Bounds on the spin states of two spin-3/2 ions joined by a ligand at 150°

The cluster has eight orbitals and 10 electrons, with model parameters in eV:
- ions A and B: orbitals d₁, d₂ and d₃ at ε = −11; U = 6, J = 1
- ligand L: orbitals x and y at ε = −6; U = 4, J = 1.2
Each atom has Σ εᵢnᵢ + U Σ nᵢ↑nᵢ↓, plus Kanamori's (U − 5J/2)nᵢnⱼ − 2J Sᵢ·Sⱼ + J(c†ᵢ↑c†ᵢ↓cⱼ↓cⱼ↑ + h.c.) for each pair of its orbitals. The hopping −t Σσ (c†ᵢσ cⱼσ + h.c.) has t = 0.77 for A(d₁)–L(x); t = −0.77 for B(d₁)–L(x); t = 0.21 for A(d₁)–L(y) and B(d₁)–L(y).

E(S) is this finite model's lowest energy with total spin S, measured from −60 eV, the rounded minimum without hopping. Which spin is lowest, and how much of the Hilbert space does a proof need?

Bounds are rounded outwards (lower ones down, upper ones up, after a tiny safety margin that can shift even round values). Differences and percentages come from the printed numbers.

Write n(s) for an atom with n electrons and spin s. The atomic multiplets used below are
- A and B: 2(1) at −19; 2(0) at −17; 3(3/2) at −24; 3(1/2) at −21; 4(1) at −21; 4(0) at −19
- L: 2(1) at −11.6; 2(0) at −9.2 and −6.8; 3(1/2) at −12; 4(0) at −12

Sort the states of spin S into classes by the multiplet on each atom, merging classes that differ by a symmetry of the bond pattern. If a state's parts have lengths xₖ, then ⟨H⟩ ≥ Σ fₖxₖ² − 2Σ τₖₗxₖxₗ, where fₖ is class k's atomic energy and τₖₗ, for l < k, is the norm of the hopping between two classes. So this comparison matrix's lowest eigenvalue bounds E(S) from below. H also conserves the parity of the electron count in each of {A(d₁), L(x), L(y), B(d₁)}, A(d₂), A(d₃), B(d₂) and B(d₃), so each parity sector can have its own matrix, and E(S) is at least the least of their bounds. Numerically a lowest state lies in (even, odd, odd, odd, odd) for S = 0 and 3. There the matrix has 13 classes for S = 0 and three classes for S = 3.

class | A L B | f | τ to earlier rows, S = 0 | τ to earlier rows, S = 3 | x² at the bound, S = 0 | true weight
1 | 3(3/2) 4(0) 3(3/2) | 0 | – | – | 0.877 | 0.884
2 | 4(1) 3(1/2) 3(3/2) | 3 | 1.13 to 1 | 1.13 to 1 | 0.118 | 0.113
3 | 3(1/2) 4(0) 3(1/2) | 6 | – | no such state | <10⁻⁵ | <10⁻⁵
4 | 4(1) 3(1/2) 3(1/2) | 6 | 1.13 to 3 | no such state | 0.0003 | 0.00008
5 | 4(1) 2(1) 4(1) | 6.4 | 0.652 to 2, 0.922 to 4 | 1.13 to 2 | 0.001 | 0.0003
6 | 4(0) 3(1/2) 3(1/2) | 8 | 1.13 to 3 | no such state | <10⁻⁵ | <10⁻⁵
7 | 4(1) 4(0) 2(1) | 8 | 0.922 to 2, 0.652 to 4 | no such state | 0.002 | 0.001
8 | 4(1) 2(1) 4(0) | 8.4 | 0.798 to 4, 0.798 to 6 | no such state | <10⁻⁵ | <10⁻⁵
9 | 4(1) 2(0) 4(1) | 8.8 | 0.922 to 2, 0.652 to 4 | no such state | 0.001 | 0.001
10 | 4(1) 2(0) 4(1) | 11.2 | 0.922 to 2, 0.652 to 4 | no such state | 0.0008 | 0.0006
11 | 4(0) 4(0) 2(0) | 12 | 1.13 to 6 | no such state | <10⁻⁵ | <10⁻⁵
12 | 4(0) 2(0) 4(0) | 12.8 | 1.13 to 6 | no such state | <10⁻⁵ | <10⁻⁵
13 | 4(0) 2(0) 4(0) | 15.2 | 1.13 to 6 | no such state | <10⁻⁵ | <10⁻⁵

With their entries unrounded, the matrices' lowest eigenvalues are at least −0.4146 and −0.3970. Next, keep all states below a cut in f. Alone they give an upper bound. Keeping their coupling to the rest, whose own block is replaced by floors from its comparison matrix, gives a lower bound. For S = 0 the cuts keep 1, 13, 345 and 770 of 1176 states. The last row is a verified diagonalization, and the others took 18 s in all.

method | E(0) | E(1) | E(2) | E(3)
classes by charge alone | ≥ −0.8003 | ≥ −0.8001 | ≥ −0.6351 | ≥ −0.4042
classes by multiplet | ≥ −0.4246 | ≥ −0.4953 | ≥ −0.4963 | ≥ −0.4042
classes by multiplet and parity | ≥ −0.4146 | ≥ −0.4516 | ≥ −0.4548 | ≥ −0.3970
cut at 1 eV | [−0.415, 0.001] | [−0.452, 0.001] | [−0.455, 0.001] | [−0.397, 0.001]
cut at 6 eV | [−0.4146, −0.3772] | [−0.4313, −0.3772] | [−0.3936, −0.3772] | [−0.3824, −0.3772]
cut at 10 eV | [−0.4032, −0.3967] | [−0.3998, −0.3944] | [−0.3929, −0.3896] | [−0.3824, −0.3823]
cut at 16 eV | [−0.4032, −0.4031] | [−0.3998, −0.3997] | [−0.3929, −0.3928] | [−0.3824, −0.3823]
all states | [−0.40313, −0.40312] | [−0.39973, −0.39972] | [−0.39287, −0.39286] | [−0.38237, −0.38236]

For S = 0 the multiplet bound in the sector shown misses the last row's upper end by 0.01148 eV, or 2.8% of |E(0)|, which measures the gain from hopping. Making the true state's couplings between classes all negative changes nothing, so the slack comes from its parts not attaining the norms and floors. The ground state is a singlet, and the triplet is 3.39 to 3.41 meV higher. Given its upper bound, the rows down to the cut at 10 eV already exclude the other spins shown. Comparing the bounds by multiplet and parity with each other would wrongly favour S = 2. Successive intervals from S = 0 are in the ratio 1 : 2.02 : 3.09, where a Heisenberg coupling gives 1 : 2 : 3 and pure double exchange gives equal ones.

With every hopping scaled, the bound by multiplet and parity and a numerical eigenvector give these brackets.

factor | E(0) | E(1) | E(2) | E(3) | width/|E(0)|
0.25 | [−0.02650, −0.02644] | [−0.02666, −0.02642] | [−0.02667, −0.02639] | [−0.02642, −0.02633] | 0.23%
0.5 | [−0.10549, −0.10467] | [−0.1080, −0.1044] | [−0.1082, −0.1038] | [−0.1043, −0.1030] | 0.78%
1.5 | [−0.910, −0.861] | [−1.080, −0.848] | [−1.081, −0.822] | [−0.834, −0.781] | 5.7%
2 | [−1.572, −1.444] | [−2.017, −1.417] | [−1.972, −1.359] | [−1.372, −1.254] | 8.9%